Two bosons and an impurity in a one-dimensional trap

Two identical bosons A of mass 3 and an atom B of mass 2 move on a continuous line, each in a harmonic trap with ħ = ω = 1. Pairs repel by gδ(x − x′), with g(AA) = 0.5 and g(AB) = 0.5. E is the second level of even parity of the internal motion, without the centre of mass's ½.

Bounds are rounded outwards (lower ones down, upper ones up). Gaps come from the printed numbers.

In mass-scaled coordinates this is a plane oscillator, where a pair of reduced mass μ makes a δ line of strength γ = g√μ: 0.5√(3/2) = 0.61237 for AA and 0.5√(6/5) = 0.54772 for AB. Each ordering fills a wedge of angle φ, with cos²φ = (3/2) × (6/5)/3² = 1/5 (63.435°) for AAB and cos²φ = (6/5) × (6/5)/2² = 9/25 (53.130°) for ABA. Free levels are 1, 3, 3, 5, 5, 5, 7, 7, …, and hard cores on all three pairs give 1 + 180°/53.130° in ABA, so 3 ≤ E ≤ 4.388.

In the free states with (2, 0) and (0, 2) quanta along and across AA, √π V = 0.61237 × [[1, 0], [0, 1/2]] + 2 × 0.54772 × [[9/25, 6/25], [6/25, 33/50]] ≈ [[1.007, 0.263], [0.263, 1.029]], with eigenvalues 0.755 and 1.281, so first order estimates 3 + 0.755/√π = 3.426.

Weinstein weakens each line by letting it act on only n Hermite modes. With G their free resolvent, each negative eigenvalue of 1/γ + G(ε) is a level lifted above ε. Take ε = 3.11 and the mode exp(−x²/2), which leaves 2.61 for the motion across. On one line G = Γ(−1.055)/2Γ(−0.555) = −2.4866. Between lines √π G = Σⱼ C(2j, j) 4⁻ʲ cos²ʲφ/(2j + 1 − ε):
AA and AB: −1/2.11 − (1/10)/0.11 + (3/200)/1.89 + (1/400)/3.89 + (7/16000)/5.89 + …, so the whole series gives G = −0.7754
AB and the other AB: −1/2.11 − (9/50)/0.11 + (243/5000)/1.89 + 0.0146/3.89 + 0.00459/5.89 + …, so G = −1.1734.
On AA and the normalized sum of the AB modes (whose coupling to AA gains √2), 1/γ + G = [[1.6330 − 2.4866, −1.0966], [−1.0966, 1.8257 − 2.4866 − 1.1734]], with eigenvalues −2.55 and −0.143. Of three free levels under 3.11, one can stay, so E ≥ 3.11. At 3.16, [[−0.042, −0.861], [−0.861, −0.727]] lifts one of three, too few.

Rayleigh–Ritz with polynomials in each wedge's polar coordinates gives upper bounds. Gaps are relative to the shift from 3, about 0.345.
n | trial functions | lower | upper | gap | time
1 | 6 | 3.11 | 4.09 | 284% | 80 ms
2 | 15 | 3.3445 | 3.3511 | 1.9% | 80 ms
4 | 45 | 3.3445867 | 3.3445930 | 0.0018% | 90 ms
8 | 91 | 3.34458921 | 3.34459009 | 0.00026% | 0.13 s
So 3.34458921 ≤ E ≤ 3.34459009. Eight modes give 3.150 without AA (whose trial ⟨V⟩ is 0.156) and 3.163 without AB (whose trial ⟨V⟩ is 0.118).

The same methods enclose the other low levels of this symmetry.
level | free | bounds (lower at n = 8) | all cores hard
lowest | 1 | [1.75311, 1.75355] | 1 + 180°/63.435° ≈ 3.838 in AAB
third | 3 | [3.61879, 3.61957] | 3 + 180°/63.435° ≈ 5.838 in AAB
fourth | 5 | [5.191479, 5.191481] | 3 + 180°/53.130° ≈ 6.388 in ABA
fifth | 5 | [5.339571, 5.339573] | 1 + 360°/63.435° ≈ 6.675 in AAB
sixth | 5 | [5.5407, 5.5419] | 5 + 180°/63.435° ≈ 7.838 in AAB

Scaling all couplings:
g(AA), g(AB) | lower at n = 16 | upper
0.05, 0.05 | 3.0416762 | 3.0416763
0.25, 0.25 | 3.1912753 | 3.1912755
1, 1 | 3.5666240 | 3.5666258
5, 5 | 4.0815805 | 4.0815852